Single positivity conditions for spinless fermions on a graph of five sites and five bonds

The c are fermion operators, and n = c†c. There are N particles. Enclose the lowest eigenvalue E₀ of
  (a) H = 3n₁n₂ + 3n₂n₃ + 2n₂n₄ + 2n₂n₅ + 2n₄n₅ + (c†₁c₂ + c†₂c₃ − c†₂c₄ − c†₂c₅ + c†₄c₅ + h.c.); N = 2
  (b) H = 6n₁n₂ + 6n₂n₃ + 6n₂n₄ + 6n₂n₅ + 6n₄n₅ − (c†₁c₂ + c†₂c₃ − c†₂c₄ − c†₂c₅ + c†₄c₅ + h.c.); N = 3

Bounds are rounded outwards (lower ones down, upper ones up). Percentages come from the rounded numbers as printed.

(a) H is unchanged by complex conjugation and the site permutations (1 3) and (4 5). Average the ground state over the group that these generate, and write ≃ between operators that then have equal means. Then H ≃ 4c†₁c₂ − 4c†₂c₄ + 2c†₄c₅ + 6n₁n₂ + 4n₂n₄ + 2n₄n₅. The aim is to write this as a constant plus positive multiples of operators P with ⟨P⟩ ≥ 0. Below, |A|² is A†A. The standard conditions D, Q and G are A†A for A made of cc, c†c† and c†c, while T1 and T2 are A†A + AA† for ccc and c†cc.

With inequalities on single sites and bonds, the operators are
  P₁ = 2 − Σn ≃ 2 − 2n₁ − n₂ − 2n₄ (mean 0)
  P₂ = n₁n₂ (D)
  P₃ = (1 − n₁)(1 − n₂) = 1 − n₁ − n₂ + n₁n₂ (Q)
  P₄ = |n₁(1 − n₂) + c†₁c₂|² = n₁ + n₂ − 2n₁n₂ + (c†₁c₂ + h.c.) ≃ n₁ + n₂ + 2c†₁c₂ − 2n₁n₂
  P₅ = n₂n₄ (D)
  P₆ = (1 − n₂)(1 − n₄) = 1 − n₂ − n₄ + n₂n₄ (Q)
  P₇ = |n₂(1 − n₄) − c†₂c₄|² = n₂ + n₄ − 2n₂n₄ − (c†₂c₄ + h.c.) ≃ n₂ + n₄ − 2c†₂c₄ − 2n₂n₄
  P₈ = n₄n₅ (D)
  P₉ = |n₄(1 − n₅) + c†₄c₅|² = n₄ + n₅ − 2n₄n₅ + (c†₄c₅ + h.c.) ≃ 2n₄ + 2c†₄c₅ − 2n₄n₅
Then 3H ≃ 2P₁ + 28P₂ + 2P₃ + 6P₄ + 16P₅ + 8P₆ + 6P₇ + 12P₈ + 3P₉ − 14, so E₀ ≥ −14/3 ≥ −4.6667.

Allowing triangles too, the new operators are
  P₁₀ = |c₂ − c₄ − c₅|² = n₂ + n₄ + n₅ − (c†₂c₄ + c†₂c₅ − c†₄c₅ + h.c.) ≃ n₂ + 2n₄ − 4c†₂c₄ + 2c†₄c₅
  P₁₁ = n₂n₄n₅ + (1 − n₂)(1 − n₄)(1 − n₅) = 1 − n₂ − n₄ − n₅ + n₂n₄ + n₂n₅ + n₄n₅ ≃ 1 − n₂ − 2n₄ + 2n₂n₄ + n₄n₅ (T1)
Then H ≃ 8P₂ + 2P₃ + 2P₄ + 2P₅ + P₈ + P₁₀ + P₁₁ − 3, so E₀ ≥ −3.

For an upper bound, take the state (unnormalized; a ket lists its sites' occupations, and its own creation operators stand in the order of those sites):
  5|10010⟩ − 5|10001⟩ − 4|01010⟩ + 4|01001⟩ + 5|00110⟩ − 5|00101⟩ + 2|00011⟩ on sites 1, 2, 3, 4 and 5, with ⟨c†₁c₂⟩ = ⟨c†₂c₃⟩ = −5/17, ⟨c†₂c₄⟩ = ⟨c†₂c₅⟩ = 1/17, ⟨c†₄c₅⟩ = −33/68, ⟨n₁n₂⟩ = ⟨n₂n₃⟩ = 0, ⟨n₂n₄⟩ = ⟨n₂n₅⟩ = 2/17, ⟨n₄n₅⟩ = 1/34
This gives 4·(−5/17) − 4·(1/17) + 2·(−33/68) = −81/34 from the hopping and 4·(2/17) + 2·(1/34) = 9/17 from the interaction. So ⟨H⟩ = −63/34 ≤ −1.8529.

Hence −3 ≤ E₀ ≤ −1.8529, a gap of 48% of the energy that the trial state gains by hopping (2.382). Numerically (uncertified) E₀ ≈ −1.8558, so the lower bound has over 99% of the slack.

(b) Average as before. Then H ≃ −4c†₁c₂ + 4c†₂c₄ − 2c†₄c₅ + 12n₁n₂ + 12n₂n₄ + 6n₄n₅.

With inequalities on single sites and bonds, the operators are
  P₁ = Σn − 3 ≃ −3 + 2n₁ + n₂ + 2n₄ (mean 0)
  P₂ = n₁n₂ (D)
  P₃ = (1 − n₁)(1 − n₂) = 1 − n₁ − n₂ + n₁n₂ (Q)
  P₄ = |n₁(1 − n₂) − 2c†₁c₂|² = n₁ + 4n₂ − 5n₁n₂ − (2c†₁c₂ + h.c.) ≃ n₁ + 4n₂ − 4c†₁c₂ − 5n₁n₂
  P₅ = n₂n₄ (D)
  P₆ = |n₂(1 − n₄) + c†₂c₄|² = n₂ + n₄ − 2n₂n₄ + (c†₂c₄ + h.c.) ≃ n₂ + n₄ + 2c†₂c₄ − 2n₂n₄
  P₇ = |2n₂(1 − n₄) + c†₂c₄|² = 4n₂ + n₄ − 5n₂n₄ + (2c†₂c₄ + h.c.) ≃ 4n₂ + n₄ + 4c†₂c₄ − 5n₂n₄
  P₈ = (1 − n₄)(1 − n₅) = 1 − n₄ − n₅ + n₄n₅ ≃ 1 − 2n₄ + n₄n₅ (Q)
  P₉ = |n₄(1 − n₅) − c†₄c₅|² = n₄ + n₅ − 2n₄n₅ − (c†₄c₅ + h.c.) ≃ 2n₄ − 2c†₄c₅ − 2n₄n₅
Then 3H ≃ 19P₁ + 10P₂ + 41P₃ + 3P₄ + 50P₅ + 2P₆ + 2P₇ + 24P₈ + 3P₉ − 8, so E₀ ≥ −8/3 ≥ −2.6667.

Allowing triangles too, the new operators are
  P₁₀ = |n₁(1 − n₂) − 5c†₁c₂|² = n₁ + 25n₂ − 26n₁n₂ − (5c†₁c₂ + h.c.) ≃ n₁ + 25n₂ − 10c†₁c₂ − 26n₁n₂
  P₁₁ = |3n₂(1 − n₄) + c†₂c₄|² = 9n₂ + n₄ − 10n₂n₄ + (3c†₂c₄ + h.c.) ≃ 9n₂ + n₄ + 6c†₂c₄ − 10n₂n₄
  P₁₂ = |c†₂ − 2c†₄ − 2c†₅|² = 9 − n₂ − 4n₄ − 4n₅ + (2c†₂c₄ + 2c†₂c₅ − 4c†₄c₅ + h.c.) ≃ 9 − n₂ − 8n₄ + 8c†₂c₄ − 8c†₄c₅
  P₁₃ = n₂n₄n₅ + (1 − n₂)(1 − n₄)(1 − n₅) = 1 − n₂ − n₄ − n₅ + n₂n₄ + n₂n₅ + n₄n₅ ≃ 1 − n₂ − 2n₄ + 2n₂n₄ + n₄n₅ (T1)
Then 85H ≃ 576P₁ + 718P₂ + 1186P₃ + 264P₅ + 29P₉ + 34P₁₀ + 38P₁₁ + 14P₁₂ + 568P₁₃ − 152, so E₀ ≥ −152/85 ≥ −1.7883.

For an upper bound, take the state:
  |11100⟩ + |11010⟩ + |11001⟩ + 7|10110⟩ + 7|10101⟩ + |01110⟩ + |01101⟩ on sites 1, 2, 3, 4 and 5, with ⟨c†₁c₂⟩ = ⟨c†₂c₃⟩ = 14/103, ⟨c†₂c₄⟩ = ⟨c†₂c₅⟩ = −7/103, ⟨c†₄c₅⟩ = 51/103, ⟨n₁n₂⟩ = ⟨n₂n₃⟩ = 3/103, ⟨n₂n₄⟩ = ⟨n₂n₅⟩ = 2/103, ⟨n₄n₅⟩ = 0
This gives −4·(14/103) + 4·(−7/103) − 2·(51/103) = −186/103 from the hopping and 12·(3/103) + 12·(2/103) = 60/103 from the interaction. So ⟨H⟩ = −126/103 ≤ −1.2233.

Hence −1.7883 ≤ E₀ ≤ −1.2233, a gap of 31% of the energy that the trial state gains by hopping (1.806). Numerically E₀ ≈ −1.3127, so the lower bound has 84% of the slack.